One electron on the bare nuclei of C₄H₆O₂ (SMILES CC(=O)C1CO1)

The 12 nuclei of C₄H₆O₂ are fixed by this idealized Z-matrix, in bohr and degrees:
C1
C2 C1 2.85
O3 C2 2.3 C1 123
C4 C2 2.8 C1 116 O3 180
C5 C4 2.85 C2 120 C1 −110
O6 C5 2.7 C4 58 C2 105
H7 C1 2.05 C2 110 O3 135
H8 C1 2.05 C2 109 O3 15
H9 C1 2.05 C2 110 O3 −105
H10 C4 2.05 C2 116 C1 100
H11 C5 2.05 C4 119 O6 −105
H12 C5 2.05 C4 118 O6 105
One nonrelativistic electron in ℝ³ has H = −½Δ − Σ Zᵢ/rᵢ in atomic units. We enclose the deepest levels of this ion, C₄H₆O₂⁴⁵⁺.

Bounds are rounded outwards (lower ones down, upper ones up). Percentages come from the printed numbers.

Near a nucleus Z, the other 11 attract by Φ + U₁ + U₂ + …, where the multipole Uₗ has the angular mean square (Mₗrˡ)²/(2l+1), so M₁ is the field. Its 1s level should be near e = −Z²/2 − Φ. Distances are shown rounded, but all sums use them unrounded.
C1: Φ = 6/2.85 + 8/4.53 + 6/4.79 + 6/6.85 + 8/5.58 + 3×1/2.05 + 1/6.01 + 1/7.17 + 1/8.72 ≈ 9.316, so e ≈ −27.316. The fields, 0.74 from C2, 0.39 from O3, 0.26 from C4, 0.26 from O6 and 7 more, combine to M₁ = 1.39; M₂ = 0.258 and M₃ = 0.202.
C2: Φ = 6/2.85 + 8/2.3 + 6/2.8 + 6/4.89 + 8/4.68 + 2×1/4.04 + 1/4.02 + 1/4.13 + 1/5.28 + 1/6.63 ≈ 11.987, so e ≈ −29.987. The fields, 1.5 from O3, 0.77 from C4, 0.74 from C1, 0.36 from O6 and 7 more, combine to M₁ = 0.531; M₂ = 0.735 and M₃ = 0.403.
O3: Φ = 6/4.53 + 6/2.3 + 6/4.45 + 6/5.99 + 8/6.61 + 1/5.98 + 1/4.80 + 1/5.69 + 1/5.46 + 1/5.92 + 1/7.54 ≈ 8.529, so e ≈ −40.529. The fields, 1.1 from C2, 0.30 from C4, 0.29 from C1, 0.18 from O6 and 7 more, combine to M₁ = 2.04; M₂ = 0.601 and M₃ = 0.222.
C4: Φ = 6/4.79 + 6/2.8 + 8/4.45 + 6/2.85 + 8/2.69 + 1/5.10 + 1/6.48 + 1/5.51 + 1/2.05 + 1/4.24 + 1/4.22 ≈ 11.762, so e ≈ −29.762. The fields, 1.1 from O6, 0.77 from C2, 0.74 from C5, 0.40 from O3 and 7 more, combine to M₁ = 1.28; M₂ = 0.480 and M₃ = 0.280.
C5: Φ = 6/6.85 + 6/4.89 + 8/5.99 + 6/2.85 + 8/2.7 + 1/7.47 + 1/8.58 + 1/6.84 + 1/4.20 + 2×1/2.05 ≈ 10.115, so e ≈ −28.115. The fields, 1.1 from O6, 0.74 from C4, 0.25 from C2, 0.24 from H11 and 7 more, combine to M₁ = 1.84; M₂ = 0.438 and M₃ = 0.228.
O6: Φ = 6/5.58 + 6/4.68 + 8/6.61 + 6/2.69 + 6/2.7 + 1/5.66 + 1/7.58 + 1/5.40 + 1/4.04 + 1/4.06 + 1/4.05 ≈ 9.251, so e ≈ −41.251. The fields, 0.83 from C4, 0.82 from C5, 0.27 from C2, 0.19 from C1 and 7 more, combine to M₁ = 1.94; M₂ = 0.405 and M₃ = 0.120.

Cutting space into disjoint balls and their exterior, with Neumann conditions, lowers every level. For a nucleus alone in a ball of radius d, the slopes of hydrogen's regular s and p solutions at Zd give floors, in units of Z²: O (d = 0.9) has its first two levels above −0.501×64 and −0.167×64; C (d = 0.9) has its first two levels above −0.504×36 and −0.183×36; H (d = 0.6) has no level under −2.557. In C2's ball the others attract by at most Σ Z/(distance − 0.9) ≈ 6/1.95 + 8/1.4 + 6/1.9 + 6/3.99 + 8/3.78 + 2×1/3.14 + 1/3.12 + 1/3.23 + 1/4.38 + 1/5.73, which rounds up to 17.3. The exterior's potential is harmonic, so it is lowest on some ball's surface. For each ball, here are that attraction, the floors under its first two levels, and the floor under the potential on its surface.
ball | others | first | second | surface
C1 | 12.7 | −30.9 | −19.3 | −19.4
C2 | 17.3 | −35.5 | −23.9 | −24.0
O3 | 11.5 | −43.6 | −22.2 | −20.4
C4 | 16.6 | −34.8 | −23.2 | −23.3
C5 | 14.1 | −32.3 | −20.7 | −20.8
O6 | 12.5 | −44.6 | −23.2 | −21.4
H10 (the worst H) | 13.6 | −16.2 | – | −15.3
So at most 6 levels lie under ρ = −24, set by C2's surface, and the ground energy is at least −44.6, against −1058 for the united atom.

With that count, Temple's lower bound lies about σ²/(−24 − e) under the energy of a trial function with variance σ². A plain 1s has σ² ≈ M₁²/Z² + 9M₂²/2Z⁴ + 45M₃²/Z⁶. The factor 1 + Σ Uₗ(1/(lZ²) + r/((l+1)Z)), over l ≤ L, cancels those multipoles and gains about 9M₁²/4Z⁴ + 15M₂²/2Z⁶ + 525M₃²/8Z⁸.
C1: σ² ≈ 1.39²/36 + 0.258²/288 + 0.202²/1037 ≈ 0.054, and with every remainder bounded it is at most 0.055, costing 0.055/3.32 = 0.017. Polarizing gains 0.0034 + 1.1×10⁻⁵ + 1.6×10⁻⁶, and leaves σ² ≤ 0.00060, 0.00017, 0.00012 for L = 1, 2, 3.
C2: σ² ≈ 0.531²/36 + 0.735²/288 + 0.403²/1037 ≈ 0.0099, and with every remainder bounded it is at most 0.011, costing 0.011/5.99 = 0.0018. Polarizing gains 0.00049 + 8.7×10⁻⁵ + 6.3×10⁻⁶, and leaves σ² ≤ 0.0022, 0.00023, 3.0×10⁻⁵ for L = 1, 2, 3.
O3: σ² ≈ 2.04²/64 + 0.601²/910 + 0.222²/5825 ≈ 0.065, and with every remainder bounded it is at most 0.066, costing 0.066/16.5 = 0.0040. Polarizing gains 0.0023 + 1.0×10⁻⁵ + 1.9×10⁻⁷, and leaves σ² ≤ 0.00061, 5.5×10⁻⁵, 4.3×10⁻⁵ for L = 1, 2, 3.
C4: σ² ≈ 1.28²/36 + 0.480²/288 + 0.280²/1037 ≈ 0.046, and with every remainder bounded it is at most 0.047, costing 0.047/5.76 = 0.0082. Polarizing gains 0.0028 + 3.7×10⁻⁵ + 3.1×10⁻⁶, and leaves σ² ≤ 0.00098, 0.00019, 8.0×10⁻⁵ for L = 1, 2, 3.
C5: σ² ≈ 1.84²/36 + 0.438²/288 + 0.228²/1037 ≈ 0.095, and with every remainder bounded it is at most 0.096, costing 0.096/4.12 = 0.023. Polarizing gains 0.0059 + 3.1×10⁻⁵ + 2.0×10⁻⁶, and leaves σ² ≤ 0.0016, 0.00039, 0.00033 for L = 1, 2, 3.
O6: σ² ≈ 1.94²/64 + 0.405²/910 + 0.120²/5825 ≈ 0.059, and with every remainder bounded it is at most 0.060, costing 0.060/17.3 = 0.0035. Polarizing gains 0.0021 + 4.7×10⁻⁶ + 5.6×10⁻⁸, and leaves σ² ≤ 0.00031, 3.6×10⁻⁵, 3.3×10⁻⁵ for L = 1, 2, 3.

Lehmann's method treats the 6 functions together: if (H−λ)(H−ρ) is negative on the span of m of them, m levels lie between λ and ρ. Terms between sites are bounded by Cauchy–Schwarz. This and Ritz's upper bounds take 0.8 s of interval arithmetic. The table has each level's enclosure without polarization, its widths before rounding as L grows, and the best enclosure.
level | near | L=0 | widths at L=1, 2, 3 | best | width/Φ
1 | O6 | [−41.2547, −41.2512] | 2×10⁻⁵, 2×10⁻⁶, 2×10⁻⁶ | [−41.253285, −41.253282] | 3×10⁻⁵%
2 | O3 | [−40.5331, −40.5291] | 4×10⁻⁵, 3×10⁻⁶, 2×10⁻⁶ | [−40.531409, −40.531406] | 4×10⁻⁵%
3 | C2 | [−29.9883, −29.9865] | 0.0004, 4×10⁻⁵, 8×10⁻⁶ | [−29.987190, −29.987181] | 8×10⁻⁵%
4 | C4 | [−29.7700, −29.7617] | 0.0002, 3×10⁻⁵, 1×10⁻⁵ | [−29.76470, −29.76468] | 0.0002%
5 | C5 | [−28.139, −28.115] | 0.0004, 9×10⁻⁵, 7×10⁻⁵ | [−28.12149, −28.12141] | 0.0008%
6 | C1 | [−27.333, −27.316] | 0.0002, 5×10⁻⁵, 3×10⁻⁵ | [−27.31980, −27.31976] | 0.0004%

The O levels spread over at least 0.721, from O6 up to O3. The C levels spread over at least 2.66, from C2 up to C1. To more digits C5's e is in [−28.1154495, −28.1154494], so level 5 lies between 0.00596 and 0.00605 below it. The balls' −44.6 was 8.1% too low.